Delsarte–Yudin bounds for 63 pure states on ℂP² with the harmonic contact repulsion max(0, 1 − r/0.8)²

N = 63 pure states of a system with 3 levels act as classical particles. Unit vectors x and y have the distance r = √(1 − |⟨x,y⟩|²). The energy E sums max(0, 1 − r/0.8)² over all 1953 pairs, and E₀ is its minimum. Particles may coincide.

Bounds are rounded outwards (lower ones down, upper ones up). Gaps and the slack on the trial come from the printed bounds.

Write max(0, 1 − r/0.8)² as f(t), with t = |⟨x,y⟩|². The zonal polynomials of ℂP² are P₁ = (3t − 1)/2, P₂ = (10t² − 8t + 1)/3, P₃ = (35t³ − 45t² + 15t − 1)/4, P₄ = (126t⁴ − 224t³ + 126t² − 24t + 1)/5, P₅ = (462t⁵ − 1050t⁴ + 840t³ − 280t² + 35t − 1)/6, … By the addition theorem, each structure factor S_k = 1 + (2/63) Σ_pairs P_k(t) is a sum of squares. For h = Σ c_k P_k,
E = 1984.5 c₀ − 31.5 h(1) + Σ_pairs (f − h) + 31.5 Σ_(k≥1) c_k S_k,
so E₀ ≥ 1984.5 c₀ − 31.5 h(1) if h ≤ f and c₁, c₂, … ≥ 0. Numerically f = 0.0273 + 0.144 P₁ + 0.231 P₂ + 0.177 P₃ + 0.0754 P₄ + 0.0445 P₅ + 0.0499 P₆ + 0.0325 P₇ + 0.0167 P₈ + … No coefficient with 1 ≤ k ≤ 20 is below −10⁻⁵.

Linear programs find h, and interval arithmetic proves h ≤ f. The dual optimum (uncertified) gives a particle w partners at each contact point t, and its first negative S_k shows the least degree worth trying next. Up to degree 1 nothing beats h = 0 noticeably.
degree | t (w) with w ≥ 0.01 | f(t) | lower bound | next S_k ≤ −0.002 (k ≤ 20) | seconds
2 | 0 (19.9), 0.475 (42.1) | 0, 0.009 | 11.7 | S₃ = −6.9 | 0.02
3 | 0.141 (37), 0.593 (25) | 0, 0.041 | 32.16 | S₄ = −2.6 | 0.03
4 | 0.106 (29.3), 0.451 (25), 0.728 (7.7) | 0, 0.005, 0.121 | 33.648 | S₆ = −1.4 | 0.04
6 | 0 (2.6), 0.125 (27.6), 0.444 (22.6), 0.708 (9.2) | 0, 0, 0.005, 0.105 | 33.873 | S₉ = −0.86 | 0.03
9 | 0.026 (5.1), 0.138 (26.1), 0.458 (22.4), 0.716 (8.4) | 0, 0, 0.006, 0.111 | 33.941 | – | 0.04

The best of 300 descents has, numerically, 63 inequivalent sites, with t from 0.001 to 0.809. Its S_k start 0.00018, 0.00038, 0.00093, 0.036, 2.2, 0.51, 0.94, 1.6. Its verified energy gives 33.941 ≤ E₀ ≤ 34.557. Random positions average 53.33, so the correlation energy (the amount that the upper bound saves) is 18.77. Relative to the correlation energy, the gap is 122% at degree 2, 13% at 3, 4.8% at 4, 3.6% at 6 and 3.3% at 9.

A short certificate is exactly
h = 0.02574 + 0.136 P₁ + 0.2115 P₂ + 0.1398 P₃ + 0.0288 P₄ + 0.0064 P₆,
with h ≤ f proved on 15 subintervals. It has h(1) = 0.54824 against f(1) = 1, so E₀ ≥ 33.811. Its slack on the trial is 0.746. From unrounded values, the S_k supply 19.3% of that, including S₄ (4.4%) and S₆ (13.9%). The table shares out the rest, assigning the trial's pairs to the nearest local minimum of f − h.
t | P₁, P₂, P₃, P₄, P₆ | f | h | pairs | share of slack
0 | −0.5, 0.333, −0.25, 0.2, 0.143 | 0 | −0.00004 | 152 | 5.4%
0.125 | −0.313, 0.052, 0.06, −0.088, −0.026 | 0 | −0.00004 | 852 | 30.9%
0.444 | 0.166, −0.194, −0.037, 0.095, −0.058 | 0.00461 | 0.00458 | 636 | 28.0%
0.708 | 0.562, 0.116, −0.129, −0.134, 0.069 | 0.10532 | 0.10532 | 313 | 16.4%

The same h gives E₀ ≥ 0.01287N² − 0.27412N for every N.
N | lower | upper
61 | 31.167 | 31.866
62 | 32.476 | 33.209
63 | 33.811 | 34.557
64 | 35.171 | 35.953
65 | 36.557 | 37.360